Effective mass along ∇x from the ground state's density, in an orthorhombic lattice with space group Pbam

In the infinite continuum, H = −∇² + (∇²√ρ)/√ρ has ground state √ρ, where

ρ = 1 − 0.2 C₁ − 0.35 C₂ − 0.5 C₃
C₁ = cos z
C₂ = cos x cos y cos z
C₃ = sin 2x sin y

The coordinates are the phases of the reciprocal basis vectors, in which ∇² = ∂x² + 1.5∂y² + 0.5∂z². For small k along ∇x the lowest band is φ|k|². Bound φ = m/m*, which is also a mean-field condensate's superfluid fraction at this density.

Bounds are rounded outwards (lower ones down, upper ones up). Percentages come from the printed numbers.

For periodic u, the state √ρ exp(iκ(x + u)) has energy κ²J, where J = ⟨ρ|∇(x + u)|²⟩ is a mean over the cell. The best u is exact to order κ², so φ = min J. Subdividing the cell proves 0.23 ≤ ρ ≤ 1.77, so φ ≥ 0.23. By Cauchy–Schwarz, any conserved current also gives a lower bound. A uniform one gives φ ≥ 1/⟨1/ρ⟩ ≥ 0.88, and straight streamlines (Leggett) the mean of each line's harmonic mean, φ ≥ 0.91. At fixed x, ρ averages to 1, so no u(x) improves on φ ≤ 1.

Any u has a residual r = ∇·ρ∇(x + u), and correcting it would lower J by exactly ⟨r (−∇·ρ∇)⁻¹ r⟩. Replacing ρ there by its extremes puts the minimum between J − R/0.23 and J − R/1.77, where R = ⟨r (−∇²)⁻¹ r⟩. These 13 waves are needed, with −∇²f = tf:

wave | t | mean square
f₁ = sin x cos y cos z | 3 | 1/8
f₂ = cos 2x sin y | 5.5 | 1/4
f₃ = sin x cos y | 2.5 | 1/4
f₄ = sin 2x | 4 | 1/2
f₅ = sin x cos y cos 2z | 4.5 | 1/8
f₆ = cos 2x sin y cos z | 6 | 1/8
f₇ = sin 2x cos 2z | 6 | 1/4
f₈ = cos x sin 2y cos z | 7.5 | 1/8
f₉ = sin 2x cos 2y | 10 | 1/4
f₁₀ = sin 2x cos 2y cos 2z | 12 | 1/8
f₁₁ = cos 3x sin 2y cos z | 15.5 | 1/8
f₁₂ = sin 4x | 16 | 1/2
f₁₃ = sin 4x cos 2y | 22 | 1/4

∇x·∇C₁ = 0, ∇x·∇C₂ = −f₁ and ∇x·∇C₃ = 2 f₂. So u = 0 has r = 0.35 f₁ − f₂ and R = 0.35²×(1/8)/3 + 1²×(1/4)/5.5 ≈ 0.05056, giving 0.780 ≤ φ ≤ 0.972, which gains nothing from below. Next vary u in f₁ and f₂.

−∇·(C₁∇f₁) = (5/4) f₃ + (7/4) f₅
−∇·(C₂∇f₁) = (1/4) f₄ + (3/8) f₇ + (5/8) f₉ + (3/4) f₁₀
−∇·(C₃∇f₁) = (5/8) f₈ − (13/8) f₁₁
−∇·(C₁∇f₂) = (11/2) f₆
−∇·(C₂∇f₂) = (5/4) f₈ + (9/4) f₁₁
−∇·(C₃∇f₂) = 2 f₁₂ − (11/4) f₁₃

With coefficients c₁ and c₂, J = 1 − 0.0875 c₁ + 0.5 c₂ + 0.375 c₁² + 1.375 c₂². Near its minimum, u = 0.12 f₁ − 0.18 f₂ has J ≈ 0.9495 and
r = −0.01 f₁ − 0.01 f₂ + 0.03 f₃ + 0.0105 f₄ + 0.042 f₅ − 0.198 f₆ + 0.01575 f₇ − 0.04125 f₈ + 0.02625 f₉ + 0.0315 f₁₀ − 0.23925 f₁₁ − 0.18 f₁₂ + 0.2475 f₁₃.
Then R ≈ 0.003215 (its largest parts being 31% from f₁₂, 25% from f₆ and 22% from f₁₃), so 0.935 ≤ φ ≤ 0.948. The best u has the symmetry of ∇x·∇ρ, and all such waves up to a cutoff give:

symmetrized waves in u | J ≤ | φ ≥ | φ ≤ | width/(1 − φ) | time
9 with t ≤ 5.5 | 0.950 | 0.935 | 0.948 | 24% | 17 ms
21 with t ≤ 10 | 0.9484 | 0.9380 | 0.9471 | 17% | 0.8 ms
47 with t ≤ 17 | 0.9466 | 0.9426 | 0.9461 | 6.4% | 26 ms
104 with t ≤ 29.5 | 0.94566 | 0.94497 | 0.94557 | 1.1% | 4 ms
230 with t ≤ 50 | 0.945466 | 0.945392 | 0.945456 | 0.12% | 18 ms
485 with t ≤ 82.5 | 0.9454440 | 0.9454348 | 0.9454428 | 0.015% | 69 ms

So 1.0577054 ≤ m*/m ≤ 1.0577144. Second order in ρ − 1 gives 1 − 0.05056, which is provably too high, by about 7.3% of 1 − φ. Along ∇y, φ lies in [0.9734, 0.9735], so that direction is lighter. Along ∇z, φ lies in [0.9767, 0.9768], so that direction is lighter.

Changing the modulation gives:

ρ | second order | certified φ
1 − 0.1 C₁ − 0.175 C₂ − 0.25 C₃ | 0.9874 | [0.9871, 0.9872]
1 − 0.35 C₂ − 0.5 C₃ | 0.9494 | [0.9468, 0.9469]
1 − 0.2 C₁ − 0.5 C₃ | 0.9545 | [0.9514, 0.9515]
1 − 0.2 C₁ − 0.35 C₂ | 0.9949 | [0.9946, 0.9947]